Charge transfer with three strictly correlated electrons on 9 sites of a honeycomb lattice

A finite lattice model has three electrons, at most one per site. Along two unit vectors at 60°, the sites are A (3,0), B (4,0), C (1,1), D (2,1), E (4,1), F (0,2), G (2,2), H (3,2), J (1,3):

      A B
   C D   E
  F   G H
     J

The screened pair energy 200 exp(−r/2)/r is rounded to w = 121, 49, 37, 20, 15, 10, 9 at squared distances r² = 1, 3, 4, 7, 9, 12, 13. For 0 ≤ x ≤ 0.4 the mean occupations are ρ = A 0.8 − x, B 0.2, C 0.1 + x, D 0.4, E 0.1 + x, F x, G 0.7 − x, H 0.3, J 0.4 − x. A plan is a mixture of configurations (lists of occupied sites) with these means, and V(x) is the least mean repulsion of any plan.

The pair energies are
    B  C   D   E   F   G   H   J
A 121 49 121  49  20  49  37  20
B     20  49 121  10  37  49  15
C        121  15 121  49  20  37
D             37  49 121  49  49
E                  9  49 121  20
F                     37  15  49
G                        121 121
H                             49

Lower bounds. For a potential u on the sites, let c be the least of repulsion minus summed u over the 84 configurations. Averaging over a plan gives V(x) ≥ c + Σ u_i ρ_i(x), a line of slope u_C + u_E + u_F − u_A − u_G − u_J. Each u below is optimal at the stated x, and a configuration that attains c is in brackets.
1. At x = 0, u = (144, 60, 41, 185, 41, 0, 185, 101, 84) has c = 147 − 370 = −223 (ACG) and Σuρ = 402.8 − 331x, so V ≥ 179.8 − 331x.
2. At x = 0.4, u = (87.5, 46.5, 41, 123, 41, 0, 87.5, 46.5, 11) has c = 147 − 216 = −69 (ACG) and Σuρ = 216.3 − 104x, so V ≥ 147.3 − 104x.
3. Lines 1 and 2 cross at x ≈ 0.14, where u = (108, 48, 41, 149, 41, 0, 130, 82, 48) has c = 147 − 279 = −132 (ACG) and Σuρ = 298.6 − 204x, so V ≥ 166.6 − 204x.
4. Lines 1 and 3 cross at x ≈ 0.10, where u = (120, 60, 41, 161, 41, 0, 154, 94, 60) has c = 147 − 315 = −168 (ACG) and Σuρ = 340.6 − 252x, so V ≥ 172.6 − 252x.
5. Lines 2 and 3 cross at x ≈ 0.19, where u = (108, 48, 41, 142, 41, 0, 116, 75, 41) has c = 147 − 265 = −118 (ACG) and Σuρ = 281.1 − 183x, so V ≥ 163.1 − 183x.
6. Lines 1 and 4 cross at x ≈ 0.09, where u = (137, 60, 41, 178, 41, 0, 171, 94, 77) has c = 147 − 349 = −202 (ACG) and Σuρ = 379.7 − 303x, so V ≥ 177.7 − 303x.

Upper bounds. At both ends, and wherever the highest line changes, a plan attains it:
x = 0: 0.2 ADJ + 0.2 AGH + 0.2 BDG + 0.1 ACG + 0.1 AEG + 0.1 AGJ + 0.1 AHJ costs 0.2·190 + 0.2·207 + 0.2·207 + 0.1·147 + 0.1·147 + 0.1·190 + 0.1·106 = 179.8.
Lines 1 and 6, x = 2.1/28 = 0.075: 0.2 BDG + 0.175 ACG + 0.175 AEG + 0.175 AHJ + 0.075 ADJ + 0.075 AFG + 0.075 DHJ + 0.05 ADH costs 0.2·207 + 0.175·147 + 0.175·147 + 0.175·106 + 0.075·190 + 0.075·106 + 0.075·147 + 0.05·207 = 154.975.
Lines 6 and 4, x = 5.1/51 = 0.1: 0.2 ACG + 0.2 AEG + 0.1 ADH + 0.1 AFG + 0.1 AHJ + 0.1 BDG + 0.1 BDJ + 0.1 DHJ costs 0.2·147 + 0.2·147 + 0.1·207 + 0.1·106 + 0.1·106 + 0.1·207 + 0.1·113 + 0.1·147 = 147.4.
Lines 4 and 3, x = 6/48 = 0.125: 0.225 ACG + 0.225 AEG + 0.125 AFG + 0.125 BDJ + 0.125 DHJ + 0.075 ADH + 0.075 BDH + 0.025 AHJ costs 0.225·147 + 0.225·147 + 0.125·106 + 0.125·113 + 0.125·147 + 0.075·207 + 0.075·147 + 0.025·106 = 141.1.
Lines 3 and 5, x = 3.5/21 = 1/6: 4/15 ACG + 0.2 BDH + 1/6 AFG + 1/6 DEJ + 0.1 AEG + 1/15 AHJ + 1/30 ADH costs (4/15)·147 + 0.2·147 + (1/6)·106 + (1/6)·106 + 0.1·147 + (1/15)·106 + (1/30)·207 = 132.6.
Lines 5 and 2, x = 15.8/79 = 0.2: 0.2 ACG + 0.2 AFG + 0.2 BDH + 0.2 DEJ + 0.1 ACH + 0.1 AEG costs 0.2·147 + 0.2·106 + 0.2·147 + 0.2·106 + 0.1·106 + 0.1·147 = 126.5.
x = 0.4: 0.4 DEF + 0.3 ACH + 0.2 BCG + 0.1 AEG costs 0.4·95 + 0.3·106 + 0.2·106 + 0.1·147 = 105.7.
Mixing neighbouring plans attains it in between, so V is exact throughout. Its greatest sag below its end-to-end chord is 16.33, and relative to that the largest gap was 31% with 2 lines, 6.2% with 3, 3.4% with 4 and 2.8% with 5.

At a kink two potentials are optimal, so their difference stops a combination of counts n from fluctuating:
x | slope | in every optimal plan
0.075 | −331 → −303 | n(BCEF) − n(G) = 0
0.1 | −303 → −252 | n(ADGJ) = 2
0.125 | −252 → −204 | n(CEF) − n(G) = 0
1/6 | −204 → −183 | 2n(G) + n(DHJ) = 2
0.2 | −183 → −104 | 60n(J) + 57n(GH) + 41n(A) + 38n(D) + 3n(B) = 98, and also n(AD) = 1
For any bias b between −183 and −104, V(x) − bx is least at x = 0.2.